Ground-state bootstrap of a chain of double wells

On the whole of ℝ⁴, with ħ = 1, H = ½(p_x² + p_y² + p_z² + p_w²) + V and
  V = −(x² + y² + z² + w²) + 0.5(x⁴ + y⁴ + z⁴ + w⁴) − 0.5(xy + yz + zw).
Bound the ground energy E₀ on both sides.

Bounds, including derived ones, are rounded outwards (lower ones down, upper ones up). Widths, growth factors and percentages come from the printed numbers.

Expanded, V = 0.5x⁴ + 0.5y⁴ + 0.5z⁴ + 0.5w⁴ − x² − 0.5xy − y² − 0.5yz − z² − 0.5zw − w². The ground state is invariant under (x, y, z, w) → (−x, −y, −z, −w) and (x, y, z, w) → (w, z, y, x). The partial derivatives of V are
  V_x = 2x³ − 2x − 0.5y
  V_y = 2y³ − 0.5x − 2y − 0.5z
  V_z = 2z³ − 0.5y − 2z − 0.5w
  V_w = 2w³ − 0.5z − 2w
Stationarity, ⟨[H, O]⟩ = 0, gives
  O = xp_x: ⟨p_x²⟩ = 2⟨x⁴⟩ − 2⟨x²⟩ − 0.5⟨xy⟩
  O = yp_y: ⟨p_y²⟩ = 2⟨y⁴⟩ − 0.5⟨xy⟩ − 2⟨y²⟩ − 0.5⟨yz⟩
  O = xp_y − yp_x: −2⟨x³y⟩ + 2⟨xy³⟩ − 0.5⟨x²⟩ − 0.5⟨xz⟩ + 0.5⟨y²⟩ = 0
  O = xp_z − zp_x: −2⟨x³z⟩ + 2⟨xz³⟩ − 0.5⟨xy⟩ − 0.5⟨xw⟩ + 0.5⟨yz⟩ = 0
  O = yp_w − wp_y: −2⟨y³w⟩ + 2⟨yw³⟩ + 0.5⟨xw⟩ − 0.5⟨yz⟩ + 0.5⟨zw⟩ = 0
  O = zp_w − wp_z: −2⟨z³w⟩ + 2⟨zw³⟩ + 0.5⟨yw⟩ − 0.5⟨z²⟩ + 0.5⟨w²⟩ = 0
So E₀ = ⟨ε⟩, with ε = 1.5x⁴ + 1.5y⁴ + 1.5z⁴ + 1.5w⁴ − 2x² − xy − 2y² − yz − 2z² − zw − 2w².

Every state has ⟨O†O⟩ ≥ 0, and the ground state also has ⟨O†[H, O]⟩ ≥ 0, as O cannot lower its energy. For O = ∂_x + W, with a polynomial W, these are ⟨P⟩ ≥ 0 and ⟨N⟩ ≥ 0, where
  P = xV_x + W² − W_x, N = ½V_xx − 2WV_x + 0.5|∇W|², and likewise in the other variables.

From below:
  O = ∂_x + 0.7x − 0.3y − 0.1z: P₁ = 2x⁴ − 1.51x² − 0.92xy − 0.14xz + 0.09y² + 0.06yz + 0.01z² − 0.7
  O = ∂_y − 0.3x + 0.8y − 0.3z − 0.1w: P₂ = 2y⁴ + 0.09x² − 0.98xy + 0.18xz + 0.06xw − 1.36y² − 0.98yz − 0.16yw + 0.09z² + 0.06zw + 0.01w² − 0.8
  O = ∂_z − 0.1x − 0.3y + 0.8z − 0.3w: P₃ = 2z⁴ + 0.01x² + 0.06xy − 0.16xz + 0.06xw + 0.09y² − 0.98yz + 0.18yw − 1.36z² − 0.98zw + 0.09w² − 0.8
  O = ∂_w − 0.1y − 0.3z + 0.7w: P₄ = 2w⁴ + 0.01y² + 0.06yz − 0.14yw + 0.09z² − 0.92zw − 1.51w² − 0.7
  ε − 0.5P₁ − 0.5P₂ − 0.5P₃ − 0.5P₄ = 0.5x⁴ + 0.5y⁴ + 0.5z⁴ + 0.5w⁴ − 1.295x² − 0.08xy + 0.06xz − 0.06xw − 1.415y² − 0.08yz + 0.06yw − 1.415z² − 0.08zw − 1.295w² + 1.5
This equals −2.5 + Σ vᵀGv, where the positive pivots of G's Gaussian elimination show that it is a sum of squares:
  v = (w², z², y², x², 1), G = [0.5, 0, 0, 0, −0.6685; 0, 0.5, 0, 0, −0.733; 0, 0, 0.5, 0, −0.733; 0, 0, 0, 0.5, −0.6685; −0.6685, −0.733, −0.733, −0.6685, 4], pivots ≈ 0.50, 0.50, 0.50, 0.50, 0.063
  v = (w, z, y, x), G = [0.042, −0.04, 0.03, −0.03; −0.04, 0.051, −0.04, 0.03; 0.03, −0.04, 0.051, −0.04; −0.03, 0.03, −0.04, 0.042], pivots ≈ 0.042, 0.013, 0.019, 0.0050
Hence E₀ ≥ −2.5.

From above:
  O = ∂_x + 2x − 0.1y + 0.1z: N₅ = −8x⁴ + 0.4x³y − 0.4x³z + 11x² + 1.6xy + 0.4xz − 0.1y² + 0.1yz + 1.01
  O = ∂_y − 0.1x + 1.8y − 0.1z + 0.1w: N₆ = 0.4xy³ − 7.2y⁴ + 0.4y³z − 0.4y³w − 0.1x² + 1.4xy − 0.2xz + 0.1xw + 10.2y² + 1.4yz + 0.4yw − 0.1z² + 0.1zw + 0.635
  O = ∂_z + 0.1x − 0.1y + 1.8z − 0.1w: N₇ = −0.4xz³ + 0.4yz³ − 7.2z⁴ + 0.4z³w + 0.1xy + 0.4xz + 0.1xw − 0.1y² + 1.4yz − 0.2yw + 10.2z² + 1.4zw − 0.1w² + 0.635
  O = ∂_w + 0.1y − 0.1z + 2w: N₈ = −0.4yw³ + 0.4zw³ − 8w⁴ + 0.1yz + 0.4yw − 0.1z² + 1.6zw + 11w² + 1.01
  −ε − 0.21N₅ − 0.23N₆ − 0.23N₇ − 0.21N₈ = 0.18x⁴ − 0.084x³y + 0.084x³z − 0.092xy³ + 0.092xz³ + 0.156y⁴ − 0.092y³z + 0.092y³w − 0.092yz³ + 0.084yw³ + 0.156z⁴ − 0.092z³w − 0.084zw³ + 0.18w⁴ − 0.287x² + 0.319xy − 0.13xz − 0.046xw − 0.302y² + 0.314yz − 0.13yw − 0.302z² + 0.319zw − 0.287w² − 0.7163
This is −1.65 plus a sum of squares, whose exact Gram matrix has size 11.
Hence E₀ ≤ 1.65.

Give weight 1 to x, y, z and w and weight 2 to each momentum. Both conditions, for all O up to a total weight, and stationarity, for products of two such O, form a semidefinite program in the moments. Its least and greatest ⟨H⟩ bound E₀, and its duals are checked exactly. The width between the bounds is relative to the zero-point energy, E₀ − min V ≈ 3.88.

constraints | free moments | lower | upper | width | seconds
⟨V⟩ with position moments only | 25 | −3.8077 | none | — | 0.03
weight 2, without ⟨O†[H, O]⟩ ≥ 0 | 23 | −2.34 | none | — | 0.04
weight 2 (19 operators) | 23 | −2.34 | 1.48 | 0.98 | 0.06
weight 3 (55 operators) | 79 | −0.05 | 0.70 | 0.19 | 0.5
weight 4 (140 operators) | 209 | 0.0681 | 0.24 | 0.044 | 13

Trial states give E₀ ≤ 0.23 (Hartree product) and E₀ ≤ 0.0709 (15 oscillator states a variable).

With constraints left out at weight 3, each bound's distance from the opposite end of the best interval, [0.0681, 0.0709], grows by the factor in brackets:

restriction | lower | upper
momenta appear in no product | −0.10 (×1.4) | 1.21 (×1.8)
no O above weight 2 mixes variables | −0.12 (×1.6) | 0.73 (×1.0)
⟨O†O⟩ only without momenta | −3.37 (×28) | 1.24 (×1.9)
⟨O†O⟩ only to weight 2 | −2.34 (×20) | 1.45 (×2.2)
no O of weight 3 acts on y or z | −1.26 (×11) | 1.00 (×1.5)

The same constraints bound other means. The further columns are uncertified.

mean of | certified at weight 3 | a loose optimum at weight 2, without ⟨O†[H, O]⟩ ≥ 0 | Hartree product state
x² | [0.51, 0.93] | 1.31 | 0.70
y² | [0.53, 1.09] | 1.47 | 0.82
xy | [−0.04, 0.69] | 0.91 | 0.27
yw | [−0.34, 0.65] | 0.75 | 0.27
x⁴ | [0.79, 1.54] | 1.71 | 1.06
p_x² | [0.49, 0.91] | 0.35 | 0.60

The covariance of x and y is in [−0.04, 0.69], which leaves its sign open. The variance of x is at least 0.51, so the dipole sum rule makes its polarizability at least 4 × 0.51² ≥ 1.040. A Gaussian with variances 0.5, 0.5, 0.5 and 0.5 gives E₀ ≤ 0.500, above the best upper bound by 11% of the zero-point energy.